Casimir bounds for spins 1 on a heptagonal prism

All 14 sites have spin s = 1. H = Σ J Sᵢ·Sⱼ over 21 bonds:
J = 2 on 1–2, 1–7, 2–3, 3–4, 4–5, 5–6, 6–7, 8–9, 8–14, 9–10, 10–11, 11–12, 12–13, 13–14
J = 1 on 1–8, 2–9, 3–10, 4–11, 5–12, 6–13, 7–14
Bound E₀, the lowest of its 4,782,969 energies, by splitting H into solvable pieces.

Bounds are rounded outwards (lower ones down, upper ones up). Gaps, the slack and its shares come from the printed numbers.

If H is a sum of pieces, E₀ is at least the sum of their lowest eigenvalues. S(A) sums the spins on the sites A, so S(A)² = Σ s(s+1) + 2Σ Sᵢ·Sⱼ. Two such spins of sizes a and b, coupled to c (written a ⊗ b → c), have S(A)·S(B) = [c(c+1) − a(a+1) − b(b+1)]/2. Images are under the 28 symmetries generated by (2 7)(3 6)(4 5)(9 14)(10 13)(11 12), (1 2 3 4 5 6 7)(8 9 10 11 12 13 14) and (1 8)(2 9)(3 10)(4 11)(5 12)(6 13)(7 14).

Minimizing each bond, E₀ ≥ −14×2×1×(1 + 1) − 7×1×(1 + 1) = −70. That would need S₁·S(2,7,8) = −3×2 = −6, below its minimum −4.

A star is a site with some of its neighbours. A linear program shares the couplings among stars:
  0.5 S₁·S(2,7,8) ≥ −0.5×1×(3 + 1) = −2 [14 images]
  0.5 S₁·S(2,7) ≥ −0.5×1×(2 + 1) = −1.5 [14 images]
Pairs in several pieces get their full J: 4×0.5 = 2 on 1–2; 2×0.5 = 1 on 1–8 (and pairs equivalent by symmetry). So E₀ ≥ −14×2 − 14×1.5 = −49. Bicliques such as S(1,9)·S(2,8) gain nothing.

Any state's mean energy bounds E₀ from above. A collinear state with 2, 4, 6, 7, 8, 10, 12 down frustrates 6–7, 13–14 and gives −12×2 − 7×1 + 2×2 = −27. In a coupled state Sᵢ acts as gᵢS(A) (projection theorem), with g = 1 at first. Joining A to B adds the energy K times the product S(A)·S(B), where K = Σ J gᵢgⱼ over the bonds between them:
  Align S(3,9) to 2: g = 1/2.
  Align S(5,11) to 2: g = 1/2.
  Align S(6,14) to 2: g = 1/2.
  Align S(7,8) to 2: g = 1/2.
  S₄ with S(5,11), 1 ⊗ 2 → 1: product (2 − 2 − 6)/2 = −3, K = 2×(1/2) + 1×(1/2) = 1.5, energy −4.5; g scales by (2 − 3)/2 = −1/2 and 3/2.
  S(4,5,11) with S₁₃, 1 ⊗ 1 → 2: product (6 − 2 − 2)/2 = 1, K = 0, energy 0; g scales by 1/2 and 1/2.
  S(3,9) with S₁₀, 2 ⊗ 1 → 1: product (2 − 6 − 2)/2 = −3, K = 1×(1/2) + 2×(1/2) = 1.5, energy −4.5; g scales by (6 − 3)/2 = 3/2 and −1/2.
  S₁ with S(3,9,10), 1 ⊗ 1 → 2: product (6 − 2 − 2)/2 = 1, K = 0, energy 0; g scales by 1/2 and 1/2.
  S(1,3,9,10) with S₂, 2 ⊗ 1 → 1: product (2 − 6 − 2)/2 = −3, K = 2×(1/2) + 2×(3/8) + 1×(3/8) = 2.125, energy −6.375; g scales by (6 − 3)/2 = 3/2 and −1/2.
  S(1,2,3,9,10) with S(7,8), 1 ⊗ 2 → 1: product (2 − 2 − 6)/2 = −3, K = 2×(1/2)×(3/4) + 1×(1/2)×(3/4) + 2×(1/2)×(9/16) = 1.6875, energy −5.0625; g scales by (2 − 3)/2 = −1/2 and 3/2.
  S(1,2,3,7,8,9,10) with S(6,14), 1 ⊗ 2 → 1: product (2 − 2 − 6)/2 = −3, K = 2×2×(1/2)×(3/4) + 1×(1/2)×(3/4) = 1.875, energy −5.625; g scales by (2 − 3)/2 = −1/2 and 3/2.
  S(1,2,3,6…10,14) with S₁₂, 1 ⊗ 1 → 2: product (6 − 2 − 2)/2 = 1, K = 0, energy 0; g scales by 1/2 and 1/2.
  S(1,2,3,6…10,12,14) with S(4,5,11,13), 2 ⊗ 2 → 0: product (0 − 6 − 6)/2 = −6, K = 2×(−1/4)×(9/128) + 2×(3/8)×(3/8) + 2×1×(3/8)×(1/2) + 2×(−3/64)×(3/8) + 2×2×(3/8)×(1/2) + 2×(1/2)×(1/2) = 235/128, energy −705/64.
So E₀ ≤ −2×4.5 − 6.375 − 5.0625 − 5.625 − 705/64 = −2373/64, with S = 0.

method | certified E₀ | relative gap to −42.735
21 bonds | ≥ −70.000 | 64%
+ 56 stars | ≥ −49.000 | 15%
+ 7 bicliques | ≥ −49.000 | 15%
+ mixtures of S(A)², S(B)², S(A)·S(B) on pairs, ≤ 6 connected sites, stars or bicliques (<0.1 s) | ≥ −49.000 | 15%
SDP, ⟨O†O⟩ ≥ 0 for O linear in the spins (7 moments, <0.1 s) | ≥ −64.455 | 51%
SDP, O quadratic (194 moments, 0.2 s) | ≥ −43.824 | 2.5%
collinear | ≤ −27.000 | 37%
coupled | ≤ −37.078 | 13%
matrix-product state (80 multiplets kept, S = 0, 2 s) | ≤ −42.735 | 0

Uncertified ⟨Sᵢ·Sⱼ⟩, averaged over images, in the matrix-product state (coupled state in brackets): −1.262 (−1.016) on 1–2, −1.059 (−1.232) on 1–8. The last split's slack, −42.735 + 49 = 6.265, divides among its pieces by how far their means in that state (from unrounded correlations) exceed their minima:
piece | mean | minimum | share with images
0.5 S₁·S(2,7) | −1.262 | −1.5 | 53%
0.5 S₁·S(2,7,8) | −1.791 | −2 | 47%